# Anderson's bound from overlapping clusters, with boundary terms: 4 electrons in 5 orbitals of vinyllithium

Vinyllithium (C₂H₃Li, SMILES [Li]C=C, with its heavy atoms numbered from the left). Bond lengths in Å: C2–C3 1.33; C2–H4 1.09. We keep 4 electrons in 5 atom-centred combinations of RHF/6-31G orbitals, and freeze the other 14. They are 1 = sp(C2→H4), 2 = s(H4), 3 = p(C2), 4 = p(C3), 5 = p(Li). Only the Coulomb integrals (pp|qq) and the larger exchange integrals (pq|pq) are kept, and the mean field of the others is included in h. Off-diagonal elements of h that are smaller than 30 millihartree are dropped.

H = Σ h_pq E_pq + ½ Σ (pq|rs) (E_pq E_rs − δ_qr E_ps), where E_pq = a†_p↑ a_q↑ + a†_p↓ a_q↓. It is defined by these rounded integrals, in units of 10 millihartree, with h_pq = h_qp and (pq|rs) = (qp|rs) = (rs|pq). Any others are zero.
h11 = −170, h22 = −137, h33 = −154, h44 = −121, h55 = −59, h12 = −42, h34 = −15, h35 = −6
(11|11) = 80, (11|22) = 49, (11|33) = 62, (11|44) = 32, (11|55) = 18, (22|22) = 82, (22|33) = 38, (22|44) = 24, (22|55) = 15, (33|33) = 62, (33|44) = 33, (33|55) = 19, (44|44) = 60, (44|55) = 16, (55|55) = 22
(13|13) = 7

Proved bounds are rounded outwards, and the gaps between them come from the printed numbers. Means, estimates and other approximate numbers below are rounded one at a time, so a list of them can miss its exact total in the last digit, and one that shows as zero may just be small. The bounds and gains that are used to compare choices come from unrounded coefficients, so a proof with rounded ones can differ from them. Choices that are combined are tuned again together, so their gains do not simply add.

The aim is to bound the lowest energy E of 4 electrons from below. If H is a sum of terms H_c on small clusters, and each has the lowest level e_c, then every H_c − e_c is a sum of squares, and E ≥ Σ e_c. Let z1 = E_11 − 1 be the excess of electrons in orbital 1, S1 its spin, T12 = E_12 + E_21 a hop and P12 = (E_12² + E_21²)/2 a pair hop, and so on.

## A trial state

For an upper bound use a Gutzwiller state ψ. Start from the determinant with these molecular orbitals, given as unnormalized combinations of orbitals 1 to 5:
two electrons in each of (10, 9, 0, 0, 0) and (0, 0, 13, 20, 3)
Expand it in occupations of the original orbitals, and multiply each term by g_p for every doubly occupied p, with g = (0.8, 0.85, 0.85, 0.5, 0.7).
Summing exactly over its determinants gives ⟨z⟩ ≈ (0.06, −0.06, −0.13, 0.08, −0.95) and E ≤ −438.08.

## Making H short-ranged

Choose a few clusters so that every hop and exchange integral lies in one, preferring those whose couplings are strong and share an orbital: A = {1, 2, 3}, B = {1, 3, 4} and C = {3, 4, 5}. We allow at most four clusters of three orbitals, and stop sooner if an extra one would add little in that respect.
In terms of the z, H has the constant −338.5, the linear terms 27.5 z1 + 30 z2 + 25.5 z3 + 14 z4 + 20 z5, and the repulsion ½ Σ J_pq z_p z_q, with J_pq = (pp|qq) − ½ (pq|pq) for p ≠ q and J_pp = (pp|pp). An exchange integral also contributes (pq|pq)(P_pq − 2 S_p·S_q). The repulsion reaches beyond the clusters, so split it into a part that fits inside them and a long-ranged part W(z) that is a sum of squares when the charges add up to zero. The more is kept inside, the less is lost with W. Tuned numerically for clusters that share each term equally, and rounded, the part inside is
−0.3 z1² − 0.4 z2² + 3.7 z3² + 14.1 z4² + 20.4 z5² − 32.3 z1 z2 + 7.9 z1 z3 + 3.2 z1 z4 − 9 z2 z3 − 8.9 z3 z4 + 1.4 z3 z5 + 12.3 z4 z5
Exact elimination shows that the rest, W, is nonnegative for charges that add up to zero. So W(z − m) ≥ 0 for m = (0.1, −0.1, −0.1, 0.1, −1), which is near ⟨z⟩ and has the same sum as z. Dropping that square leaves W(z) − W(z − m), which has at most a constant and terms that are linear in z. Since Σ z = −1, we can also take a tuned chemical potential μ = 7.5 from every linear term and put it in the constant, which matters because the number of electrons in a cluster is not fixed. Then
H ≥ −337.719 − 0.25 z1 + 5.05 z2 − 0.51 z3 + 2.27 z4 + 30.21 z5 − 0.3 z1² − 0.4 z2² + 3.7 z3² + 14.1 z4² + 20.4 z5² − 32.3 z1 z2 + 7.9 z1 z3 + 3.2 z1 z4 − 9 z2 z3 − 8.9 z3 z4 + 1.4 z3 z5 + 12.3 z4 z5 − 42 T12 − 14 S1·S3 + 7 P13 − 15 T34 − 6 T35

## Equal shares

Divide each term about equally among the clusters that contain it:
HA = −0.1 z1 + 5.05 z2 − 0.2 z3 − 0.1 z1² − 0.4 z2² + 1.2 z3² − 32.3 z1 z2 − 42 T12 + 4 z1 z3 − 7 S1·S3 + 3.5 P13 − 9 z2 z3
HB = −0.15 z1 − 0.2 z3 + 1.1 z4 − 0.2 z1² + 1.2 z3² + 7 z4² + 3.9 z1 z3 − 7 S1·S3 + 3.5 P13 + 3.2 z1 z4 − 4.5 z3 z4 − 7.5 T34
HC = −0.11 z3 + 1.17 z4 + 30.21 z5 + 1.3 z3² + 7.1 z4² + 20.4 z5² − 4.4 z3 z4 − 7.5 T34 + 1.4 z3 z5 − 6 T35 + 12.3 z4 z5

| cluster | lowest level, rounded down, with its three best numbers of electrons |
| --- | --- |
| A | −69.61 with 2 (singlet); −69.78 with 3 (doublet); −68.91 with 4 (singlet) |
| B | −10.46 with 2 (singlet); −10.45 with 3 (doublet); −10.53 with 4 (singlet) |
| C | −22.49 with 2 (singlet); −22.4 with 3 (doublet); −21.21 with 4 (singlet) |

So E ≥ −337.719 − 69.78 − 10.53 − 22.49 = −440.519.

## Where the clusters disagree

The bound can be low because we dropped a square, or because the separate ground states of the clusters fail to fit together into one state of all the electrons. To fit, they must at least agree about the orbitals that they share. We compare seven types of operator on those orbitals: charges, squared charges, products of charges, hops, spin couplings, pair hops and hops times charges, by which we mean (z_p + z_q) T_pq. Here are the means in those ground states, for up to three operators of each type, on which they differ most.

| operator | in each cluster | in ψ |
| --- | --- | --- |
| z1 | 0.04 in A, 0.94 in B | 0.06 |
| z3 | 0.00 in A, 0.03 in B, −0.25 in C | −0.13 |
| z4 | 0.03 in B, 0.17 in C | 0.08 |
| z1² | 0.41 in A, 1.00 in B | 0.41 |
| z3² | 0.00 in A, 0.34 in B, 0.39 in C | 0.33 |
| z1 z3 | 0.00 in A, −0.03 in B | −0.01 |
| P13 | 0.00 in A, −0.14 in B | 0.00 |
| z3 z4 | −0.28 in B, −0.33 in C | −0.29 |
| T34 | 1.80 in B, 1.76 in C | 1.78 |
| S3·S4 | −0.50 in B, −0.44 in C | −0.49 |
| P34 | 0.31 in B, 0.27 in C | 0.28 |
| (z3 + z4) T34 | 0.00 in B, −0.07 in C | −0.05 |

Adding x times an operator to one cluster and taking it from another leaves the sum unchanged. To first order it raises the bound by x times the difference of the means, so it should be added where its mean is larger. But that holds only until another level of a cluster becomes its lowest, which can be almost at once, as tuning μ tends to leave two levels nearly tied. So the means are only a guide. Even operators that aren't in H can be moved.

Here is the bound when some types of operator may be moved in the best way, with μ and the split of the repulsion tuned again each time (computed, not proved). With exactly equal shares it is about −440.36, and all the types together would give about −438.78. To find which of them matter, add them one at a time, best first. Stop at four, or once all the rest would gain less than 1 millihartree or 8% of the remaining gap to the upper bound. Besides rounding, two things can make a proof fall short of these bounds: its tuning favours small coefficients, and leaves W a safety margin.

Alone: charges, −439.16; squared charges, −439.73; products of charges, −439.88; hops, −440.33; spin couplings, −440.27; pair hops, −439.89; hops times charges, −440.35. Take the charges.

Adding next: squared charges, −438.99; products of charges, −439.11; hops, −439.10; spin couplings, −439.00; pair hops, −439.09; hops times charges, −439.10. Take the squared charges.

Adding next: products of charges, −438.98; hops, −438.88; spin couplings, −438.82; pair hops, −438.95; hops times charges, −438.98. Take the spin couplings.

## A second bound

Tuned again for that choice, and rounded, the part inside is
6.3 z1² + 10.4 z2² + 5 z3² + 28.1 z4² + 17.8 z5² − 15.2 z1 z2 + 7.3 z1 z3 + 5 z1 z4 − 10.2 z2 z3 + 5.2 z3 z4 + 21 z4 z5
Exact elimination shows that the new W is also nonnegative for charges that add up to zero. With the same m, and μ = 1.4,
H ≥ −335.202 + 6 z1 + 11.48 z2 + 2.98 z3 + 15.5 z4 + 30.1 z5 + 6.3 z1² + 10.4 z2² + 5 z3² + 28.1 z4² + 17.8 z5² − 15.2 z1 z2 + 7.3 z1 z3 + 5 z1 z4 − 10.2 z2 z3 + 5.2 z3 z4 + 21 z4 z5 − 42 T12 − 14 S1·S3 + 7 P13 − 15 T34 − 6 T35

Letting the charges, squared charges and spin couplings move, and rounding, gives
HA = 6.1 z1 + 11.48 z2 − 0.6 z3 + 6.2 z1² + 10.4 z2² + 0.6 z3² − 15.2 z1 z2 − 42 T12 + 3.6 z1 z3 − 12.1 S1·S3 + 3.5 P13 − 10.2 z2 z3
HB = −0.1 z1 + 6.8 z3 + 3.4 z4 + 0.1 z1² + 5.8 z3² + 10 z4² + 3.7 z1 z3 − 1.9 S1·S3 + 3.5 P13 + 5 z1 z4 + 2.6 z3 z4 − 7.5 T34 + 0.5 S3·S4
HC = −3.22 z3 + 12.1 z4 + 30.1 z5 − 1.4 z3² + 18.1 z4² + 17.8 z5² + 2.6 z3 z4 − 7.5 T34 − 0.5 S3·S4 − 6 T35 + 21 z4 z5

| cluster | lowest level, rounded down, with its three best numbers of electrons |
| --- | --- |
| A | −69.93 with 2 (singlet); −69.93 with 3 (doublet); −69.91 with 4 (singlet) |
| B | −10.26 with 2 (singlet); −10.25 with 3 (doublet); −10.18 with 4 (singlet) |
| C | −12.67 with 1 (doublet); −23.59 with 2 (singlet); −23.59 with 3 (doublet) |

So E ≥ −335.202 − 69.93 − 10.26 − 23.59 = −438.982.

The lower bound is at most 0.91 below the upper bound. Evaluating each nonnegative part in ψ shows where that slack lies.

| part | slack |
| --- | --- |
| the dropped square W(z − m) | 0.08 |
| cluster A, above its lowest level | 0.41 |
| cluster B, above its lowest level | 0.33 |
| cluster C, above its lowest level | 0.08 |
| rounding of the total and of the rows above | 0.01 |

## Result

So, rounding outwards, −438.99 ≤ E ≤ −438.08 is proved for this Hamiltonian. The window is 0.91 wide (about 9.1 millihartree). Diagonalizing in floating point gives E ≈ −438.42, which isn't part of the proof.

# The same method for 4 electrons in 5 orbitals of vinyllithium with its C2–H4 bond stretched to 1.25 Å

Vinyllithium (C₂H₃Li, SMILES [Li]C=C, with its heavy atoms numbered from the left), with its C2–H4 bond stretched from 1.09 to 1.25 Å. Bond lengths in Å: C2–C3 1.33. We keep 4 electrons in 5 atom-centred combinations of RHF/6-31G orbitals, and freeze the other 14. They are 1 = sp(C2→H4), 2 = s(H4), 3 = p(C2), 4 = p(C3), 5 = p(Li). Only the Coulomb integrals (pp|qq) and the larger exchange integrals (pq|pq) are kept, and the mean field of the others is included in h. Off-diagonal elements of h that are smaller than 30 millihartree are dropped.

H = Σ h_pq E_pq + ½ Σ (pq|rs) (E_pq E_rs − δ_qr E_ps), where E_pq = a†_p↑ a_q↑ + a†_p↓ a_q↓. It is defined by these rounded integrals, in units of 10 millihartree, with h_pq = h_qp and (pq|rs) = (qp|rs) = (rs|pq). Any others are zero.
h11 = −164, h22 = −134, h33 = −149, h44 = −120, h55 = −59, h12 = −33, h34 = −15, h35 = −6
(11|11) = 77, (11|22) = 45, (11|33) = 60, (11|44) = 32, (11|55) = 18, (22|22) = 78, (22|33) = 35, (22|44) = 23, (22|55) = 14, (33|33) = 62, (33|44) = 33, (33|55) = 19, (44|44) = 60, (44|55) = 16, (55|55) = 22
(13|13) = 6

The aim is to bound the lowest energy E of 4 electrons from below.

## A trial state

For an upper bound use a Gutzwiller state ψ. Start from the determinant with these molecular orbitals, given as unnormalized combinations of orbitals 1 to 5:
two electrons in each of (1, 1, 0, 0, 0) and (0, 0, 13, 20, 3)
Expand it in occupations of the original orbitals, and multiply each term by g_p for every doubly occupied p, with g = (0.8, 0.8, 0.85, 0.5, 0.7).
Summing exactly over its determinants gives ⟨z⟩ ≈ (0.00, 0.00, −0.13, 0.08, −0.95) and E ≤ −414.68.

## Making H short-ranged

Choose a few clusters so that every hop and exchange integral lies in one, preferring those whose couplings are strong and share an orbital: A = {1, 2, 3}, B = {1, 3, 4} and C = {3, 4, 5}. We allow at most four clusters of three orbitals, and stop sooner if an extra one would add little in that respect.
In terms of the z, H has the constant −334, the linear terms 26.5 z1 + 22 z2 + 26 z3 + 14 z4 + 19 z5, and the repulsion ½ Σ J_pq z_p z_q, with J_pq = (pp|qq) − ½ (pq|pq) for p ≠ q and J_pp = (pp|pp). An exchange integral also contributes (pq|pq)(P_pq − 2 S_p·S_q). The repulsion reaches beyond the clusters, so split it into a part that fits inside them and a long-ranged part W(z) that is a sum of squares when the charges add up to zero. Tuned numerically for clusters that share each term equally, and rounded, the part inside is
−0.1 z1² + 0.4 z2² + 2.9 z3² + 13.2 z4² + 20.3 z5² − 31.8 z1 z2 + 8 z1 z3 + 3 z1 z4 − 9 z2 z3 − 11 z3 z4 + 1.1 z3 z5 + 11.8 z4 z5
Exact elimination shows that the rest, W, is nonnegative for charges that add up to zero. So W(z − m) ≥ 0 for m = (0, 0, −0.1, 0.1, −1), which is near ⟨z⟩ and has the same sum as z. Dropping that square leaves W(z) − W(z − m), which has at most a constant and terms that are linear in z. Since Σ z = −1, we can also take a tuned chemical potential μ = 6.7 from every linear term and put it in the constant, which matters because the number of electrons in a cluster is not fixed. Then
H ≥ −332.779 − 0.2 z1 − 0.8 z2 + 0.18 z3 + 2.06 z4 + 29.53 z5 − 0.1 z1² + 0.4 z2² + 2.9 z3² + 13.2 z4² + 20.3 z5² − 31.8 z1 z2 + 8 z1 z3 + 3 z1 z4 − 9 z2 z3 − 11 z3 z4 + 1.1 z3 z5 + 11.8 z4 z5 − 33 T12 − 12 S1·S3 + 6 P13 − 15 T34 − 6 T35

## Equal shares

Divide each term about equally among the clusters that contain it:
HA = −0.1 z1 − 0.8 z2 + 0.1 z3 − 0.1 z1² + 0.4 z2² + z3² − 31.8 z1 z2 − 33 T12 + 4 z1 z3 − 6 S1·S3 + 3 P13 − 9 z2 z3
HB = −0.1 z1 + 0.1 z3 + z4 + z3² + 6.6 z4² + 4 z1 z3 − 6 S1·S3 + 3 P13 + 3 z1 z4 − 5.5 z3 z4 − 7.5 T34
HC = −0.02 z3 + 1.06 z4 + 29.53 z5 + 0.9 z3² + 6.6 z4² + 20.3 z5² − 5.5 z3 z4 − 7.5 T34 + 1.1 z3 z5 − 6 T35 + 11.8 z4 z5

| cluster | lowest level, rounded down, with its three best numbers of electrons |
| --- | --- |
| A | −51.75 with 2 (singlet); −51.96 with 3 (doublet); −51.73 with 4 (singlet) |
| B | −10.19 with 2 (singlet); −10.19 with 3 (doublet); −10.14 with 4 (singlet) |
| C | −21.93 with 2 (singlet); −21.97 with 3 (doublet); −21.85 with 4 (singlet) |

So E ≥ −332.779 − 51.96 − 10.19 − 21.97 = −416.899.

## Where the clusters disagree

The bound can be low because we dropped a square, or because the separate ground states of the clusters fail to fit together into one state of all the electrons. Here are the means in those ground states, for up to three operators of each type, on which they differ most.

| operator | in each cluster | in ψ |
| --- | --- | --- |
| z3 | 0.00 in A, 0.02 in B, 0.36 in C | −0.13 |
| z4 | −0.02 in B, 0.48 in C | 0.08 |
| z1² | 0.38 in A, 0.00 in B | 0.39 |
| z3² | 0.00 in A, 0.29 in B, 0.43 in C | 0.33 |
| z4² | 0.29 in B, 0.50 in C | 0.31 |
| S1·S3 | 0.02 in A, 0.10 in B | 0.00 |
| z3 z4 | −0.29 in B, −0.04 in C | −0.29 |
| T34 | 1.77 in B, 1.04 in C | 1.78 |
| S3·S4 | −0.51 in B, −0.04 in C | −0.49 |
| P34 | 0.29 in B, 0.03 in C | 0.28 |
| (z3 + z4) T34 | 0.00 in B, 0.84 in C | −0.05 |

Here is the bound when some types of operator may be moved in the best way, with μ and the split of the repulsion tuned again each time (computed, not proved). With exactly equal shares it is about −416.81, and all the types together would give about −415.47.

Alone: charges, −415.77; squared charges, −416.25; products of charges, −416.44; hops, −416.79; spin couplings, −416.75; pair hops, −416.41; hops times charges, −416.80. Take the charges.

Adding next: squared charges, −415.63; products of charges, −415.73; hops, −415.73; spin couplings, −415.67; pair hops, −415.72; hops times charges, −415.72. Take the squared charges.

Adding next: products of charges, −415.62; hops, −415.54; spin couplings, −415.50; pair hops, −415.60; hops times charges, −415.63. Take the spin couplings.

## A second bound

Tuned again for that choice, and rounded, the part inside is
6.2 z1² + 10.8 z2² + 4.5 z3² + 26 z4² + 15.8 z5² − 15.4 z1 z2 + 7.3 z1 z3 + 5 z1 z4 − 10.7 z2 z3 + 2.6 z3 z4 − 2.6 z3 z5 + 16.9 z4 z5
Exact elimination shows that the new W is also nonnegative for charges that add up to zero. With the same m, and μ = 0.8,
H ≥ −332.251 + 5.43 z1 + 4.93 z2 + 1.34 z3 + 11.86 z4 + 25.55 z5 + 6.2 z1² + 10.8 z2² + 4.5 z3² + 26 z4² + 15.8 z5² − 15.4 z1 z2 + 7.3 z1 z3 + 5 z1 z4 − 10.7 z2 z3 + 2.6 z3 z4 − 2.6 z3 z5 + 16.9 z4 z5 − 33 T12 − 12 S1·S3 + 6 P13 − 15 T34 − 6 T35

Letting the charges, squared charges and spin couplings move, and rounding, gives
HA = 5.6 z1 + 4.93 z2 + 0.1 z3 + 6.1 z1² + 10.8 z2² + 0.8 z3² − 15.4 z1 z2 − 33 T12 + 3.6 z1 z3 − 9.9 S1·S3 + 3 P13 − 10.7 z2 z3
HB = −0.17 z1 + 6.3 z3 + 3 z4 + 0.1 z1² + 4.8 z3² + 9.2 z4² + 3.7 z1 z3 − 2.1 S1·S3 + 3 P13 + 5 z1 z4 + 1.3 z3 z4 − 7.5 T34 + 0.9 S3·S4
HC = −5.06 z3 + 8.86 z4 + 25.55 z5 − 1.1 z3² + 16.8 z4² + 15.8 z5² + 1.3 z3 z4 − 7.5 T34 − 0.9 S3·S4 − 2.6 z3 z5 − 6 T35 + 16.9 z4 z5

| cluster | lowest level, rounded down, with its three best numbers of electrons |
| --- | --- |
| A | −51.99 with 2 (singlet); −52 with 3 (doublet); −51.95 with 4 (singlet) |
| B | −10.54 with 2 (singlet); −10.65 with 3 (doublet); −10.6 with 4 (singlet) |
| C | −10.71 with 1 (doublet); −20.8 with 2 (singlet); −20.82 with 3 (doublet) |

So E ≥ −332.251 − 52 − 10.65 − 20.82 = −415.721.

The lower bound is at most 1.05 below the upper bound.

| part | slack |
| --- | --- |
| the dropped square W(z − m) | 0.07 |
| cluster A, above its lowest level | 0.47 |
| cluster B, above its lowest level | 0.37 |
| cluster C, above its lowest level | 0.13 |
| rounding of the total and of the rows above | 0.01 |

## Result

So, rounding outwards, −415.73 ≤ E ≤ −414.68 is proved for this Hamiltonian. The window is 1.05 wide (about 11 millihartree). Diagonalizing in floating point gives E ≈ −415.05, which isn't part of the proof.

# The same method for 4 electrons in 5 orbitals of vinyllithium with its C2–H4 bond stretched to 2.40 Å

Vinyllithium (C₂H₃Li, SMILES [Li]C=C, with its heavy atoms numbered from the left), with its C2–H4 bond stretched from 1.09 to 2.40 Å. Bond lengths in Å: C2–C3 1.33. We keep 4 electrons in 5 atom-centred combinations of RHF/6-31G orbitals, and freeze the other 14. They are 1 = p(C2→H4), 2 = s(H4), 3 = pz(C2), 4 = pz(C3), 5 = pz(Li). Only the Coulomb integrals (pp|qq) and the larger exchange integrals (pq|pq) are kept, and the mean field of the others is included in h. Off-diagonal elements of h that are smaller than 30 millihartree are dropped.

H = Σ h_pq E_pq + ½ Σ (pq|rs) (E_pq E_rs − δ_qr E_ps), where E_pq = a†_p↑ a_q↑ + a†_p↓ a_q↓. It is defined by these rounded integrals, in units of 10 millihartree, with h_pq = h_qp and (pq|rs) = (qp|rs) = (rs|pq). Any others are zero.
h11 = −129, h22 = −104, h33 = −127, h44 = −114, h55 = −56, h12 = −9, h34 = −15, h35 = −6
(11|11) = 60, (11|22) = 26, (11|33) = 54, (11|44) = 32, (11|55) = 18, (22|22) = 58, (22|33) = 22, (22|44) = 17, (22|55) = 12, (33|33) = 63, (33|44) = 33, (33|55) = 19, (44|44) = 61, (44|55) = 16, (55|55) = 22
(13|13) = 4

The aim is to bound the lowest energy E of 4 electrons from below.

## A trial state

For an upper bound use a Gutzwiller state ψ. Start from the determinant with these molecular orbitals, given as unnormalized combinations of orbitals 1 to 5:
two electrons in each of (13, 20, 0, 0, 0) and (0, 0, 12, 20, 3)
Expand it in occupations of the original orbitals, and multiply each term by g_p for every doubly occupied p, with g = (0.45, 0.5, 0.85, 0.45, 0.7).
Summing exactly over its determinants gives ⟨z⟩ ≈ (−0.19, 0.19, −0.14, 0.09, −0.94) and E ≤ −322.59.

## Making H short-ranged

Choose a few clusters so that every hop and exchange integral lies in one, preferring those whose couplings are strong and share an orbital: A = {1, 2, 3}, B = {1, 3, 4}, C = {1, 3, 5} and D = {3, 4, 5}. We allow at most four clusters of three orbitals, and stop sooner if an extra one would add little in that respect.
In terms of the z, H has the constant −283, the linear terms 29 z1 + 2 z2 + 30.5 z3 + 14.5 z4 + 20 z5, and the repulsion ½ Σ J_pq z_p z_q, with J_pq = (pp|qq) − ½ (pq|pq) for p ≠ q and J_pp = (pp|pp). An exchange integral also contributes (pq|pq)(P_pq − 2 S_p·S_q). The repulsion reaches beyond the clusters, so split it into a part that fits inside them and a long-ranged part W(z) that is a sum of squares when the charges add up to zero. Tuned numerically for clusters that share each term equally, and rounded, the part inside is
10.6 z1² + 17.3 z2² + 6.1 z3² + 20.2 z4² + 10.3 z5² − 4 z1 z2 + 8.7 z1 z3 + 3.9 z1 z4 − z1 z5 − 10.1 z2 z3 − 2.6 z3 z4 − 3 z3 z5 + 8.9 z4 z5
Exact elimination shows that the rest, W, is nonnegative for charges that add up to zero. So W(z − m) ≥ 0 for m = (−0.2, 0.2, −0.2, 0.1, −0.9), which is near ⟨z⟩ and has the same sum as z. Dropping that square leaves W(z) − W(z − m), which has at most a constant and terms that are linear in z. Since Σ z = −1, we can also take a tuned chemical potential μ = −6.6 from every linear term and put it in the constant, which matters because the number of electrons in a cluster is not fixed. Then
H ≥ −282.225 + 10.89 z1 − 8.24 z2 + 8.46 z3 + 7.43 z4 + 20.25 z5 + 10.6 z1² + 17.3 z2² + 6.1 z3² + 20.2 z4² + 10.3 z5² − 4 z1 z2 + 8.7 z1 z3 + 3.9 z1 z4 − z1 z5 − 10.1 z2 z3 − 2.6 z3 z4 − 3 z3 z5 + 8.9 z4 z5 − 9 T12 − 8 S1·S3 + 4 P13 − 15 T34 − 6 T35

## Equal shares

Divide each term about equally among the clusters that contain it:
HA = 3.6 z1 − 8.24 z2 + 2.1 z3 + 3.5 z1² + 17.3 z2² + 1.5 z3² − 4 z1 z2 − 9 T12 + 2.9 z1 z3 − 2.7 S1·S3 + 1.3 P13 − 10.1 z2 z3
HB = 3.6 z1 + 2.1 z3 + 3.7 z4 + 3.5 z1² + 1.5 z3² + 10.1 z4² + 2.9 z1 z3 − 2.7 S1·S3 + 1.3 P13 + 3.9 z1 z4 − 1.3 z3 z4 − 7.5 T34
HC = 3.69 z1 + 2.1 z3 + 10.1 z5 + 3.6 z1² + 1.5 z3² + 5.2 z5² + 2.9 z1 z3 − 2.6 S1·S3 + 1.4 P13 − z1 z5 − 1.5 z3 z5 − 3 T35
HD = 2.16 z3 + 3.73 z4 + 10.15 z5 + 1.6 z3² + 10.1 z4² + 5.1 z5² − 1.3 z3 z4 − 7.5 T34 − 1.5 z3 z5 − 3 T35 + 8.9 z4 z5

| cluster | lowest level, rounded down, with its three best numbers of electrons |
| --- | --- |
| A | −10.08 with 2 (singlet); −10.47 with 3 (doublet); −10.51 with 4 (singlet) |
| B | −10.01 with 2 (singlet); −10 with 3 (doublet); −2.89 with 4 (singlet) |
| C | −5.19 with 0 (singlet); −7 with 1 (doublet); −7.03 with 2 (singlet) |
| D | −9.99 with 1 (doublet); −16.58 with 2 (singlet); −11.49 with 3 (doublet) |

So E ≥ −282.225 − 10.51 − 10.01 − 7.03 − 16.58 = −326.355.

## Where the clusters disagree

The bound can be low because we dropped a square, or because the separate ground states of the clusters fail to fit together into one state of all the electrons. Here are the means in those ground states, for up to three operators of each type, on which they differ most.

| operator | in each cluster | in ψ |
| --- | --- | --- |
| z1 | −0.42 in A, −1.00 in B, −0.91 in C | −0.19 |
| z3 | 1.00 in A, 0.02 in B, 0.60 in C, −0.25 in D | −0.14 |
| z5 | −0.69 in C, −0.95 in D | −0.94 |
| z1² | 0.46 in A, 1.00 in B, 1.00 in C | 0.25 |
| z3² | 1.00 in A, 0.30 in B, 0.70 in C, 0.38 in D | 0.32 |
| z5² | 0.70 in C, 0.95 in D | 0.94 |
| z1 z3 | −0.42 in A, −0.02 in B, −0.69 in C | 0.03 |
| P13 | −0.04 in A, −0.03 in B, −0.34 in C | 0.00 |
| z3 z4 | −0.30 in B, −0.34 in D | −0.27 |
| T34 | 1.84 in B, 1.77 in D | 1.73 |
| S3·S4 | −0.52 in B, −0.45 in D | −0.50 |
| P34 | 0.30 in B, 0.27 in D | 0.26 |
| (z3 + z4) T34 | 0.00 in B, −0.05 in D | −0.05 |
| z3 z5 | −0.61 in C, 0.21 in D | 0.10 |
| T35 | 1.38 in C, 0.40 in D | 0.44 |
| S3·S5 | −0.22 in C, −0.01 in D | −0.01 |
| P35 | 0.14 in C, 0.01 in D | 0.01 |
| (z3 + z5) T35 | 0.00 in C, −0.31 in D | −0.33 |

Here is the bound when some types of operator may be moved in the best way, with μ and the split of the repulsion tuned again each time (computed, not proved). With exactly equal shares it is about −326.22, and all the types together would give about −323.31.

Alone: charges, −323.95; squared charges, −325.03; products of charges, −325.46; hops, −325.96; spin couplings, −325.78; pair hops, −326.03; hops times charges, −325.96. Take the charges.

Adding next: squared charges, −323.70; products of charges, −323.89; hops, −323.95; spin couplings, −323.73; pair hops, −323.92; hops times charges, −323.95. Take the squared charges.

Adding next: products of charges, −323.68; hops, −323.70; spin couplings, −323.48; pair hops, −323.66; hops times charges, −323.70. Take the spin couplings.

Adding next: products of charges, −323.39; hops, −323.48; pair hops, −323.42; hops times charges, −323.46. Take the products of charges.

## A second bound

Tuned again for that choice, and rounded, the part inside is
6.7 z1² + 22.2 z2² + 8.7 z3² + 20.2 z4² + 5.7 z5² − 4 z1 z2 + 6 z1 z3 − 1.5 z1 z4 − 10.5 z1 z5 − 7.5 z2 z3 − 9 z3 z5 + 0.5 z4 z5
Exact elimination shows that the new W is also nonnegative for charges that add up to zero. With the same m, and μ = −10.7,
H ≥ −283.897 + 4.88 z1 − 5.58 z2 + 6.88 z3 + 3.41 z4 + 13.81 z5 + 6.7 z1² + 22.2 z2² + 8.7 z3² + 20.2 z4² + 5.7 z5² − 4 z1 z2 + 6 z1 z3 − 1.5 z1 z4 − 10.5 z1 z5 − 7.5 z2 z3 − 9 z3 z5 + 0.5 z4 z5 − 9 T12 − 8 S1·S3 + 4 P13 − 15 T34 − 6 T35

Letting the charges, squared charges, spin couplings and products of charges move, and rounding, gives
HA = 11.9 z1 − 5.58 z2 + 2.3 z3 + 4 z1² + 22.2 z2² + 0.8 z3² − 4 z1 z2 − 9 T12 + 3.5 z1 z3 − 3.6 S1·S3 + 1.3 P13 − 7.5 z2 z3
HB = 0.8 z1 + 11.4 z3 + 6.7 z4 + 0.4 z1² + 3.7 z3² + 7.8 z4² + 2.1 z1 z3 − 4.4 S1·S3 + 1.3 P13 − 1.5 z1 z4 − 7.5 T34 + 3 S3·S4
HC = −7.82 z1 − 2.6 z3 + 11.6 z5 + 2.3 z1² + 0.3 z3² + 3.7 z5² + 0.4 z1 z3 + 1.4 P13 − 10.5 z1 z5 − 3.6 z3 z5 − 3 T35 − 0.8 S3·S5
HD = −4.22 z3 − 3.29 z4 + 2.21 z5 + 3.9 z3² + 12.4 z4² + 2 z5² − 7.5 T34 − 3 S3·S4 − 5.4 z3 z5 − 3 T35 + 0.8 S3·S5 + 0.5 z4 z5

| cluster | lowest level, rounded down, with its three best numbers of electrons |
| --- | --- |
| A | −10.1 with 2 (singlet); −10.11 with 3 (doublet); −10.07 with 4 (singlet) |
| B | −12.33 with 2 (singlet); −12.32 with 3 (doublet); −11.57 with 4 (singlet) |
| C | −8.69 with 1 (doublet); −8.74 with 2 (singlet); −8.68 with 3 (doublet) |
| D | −8.49 with 2 (singlet); −8.51 with 3 (doublet); −7.12 with 4 (singlet) |

So E ≥ −283.897 − 10.11 − 12.33 − 8.74 − 8.51 = −323.587.

The lower bound is at most 1.00 below the upper bound.

| part | slack |
| --- | --- |
| the dropped square W(z − m) | 0.05 |
| cluster A, above its lowest level | 0.39 |
| cluster B, above its lowest level | 0.23 |
| cluster C, above its lowest level | 0.28 |
| cluster D, above its lowest level | 0.04 |
| rounding of the total and of the rows above | 0.01 |

## Result

So, rounding outwards, −323.59 ≤ E ≤ −322.59 is proved for this Hamiltonian. The window is 1.00 wide (about 10 millihartree). Diagonalizing in floating point gives E ≈ −323.01, which isn't part of the proof.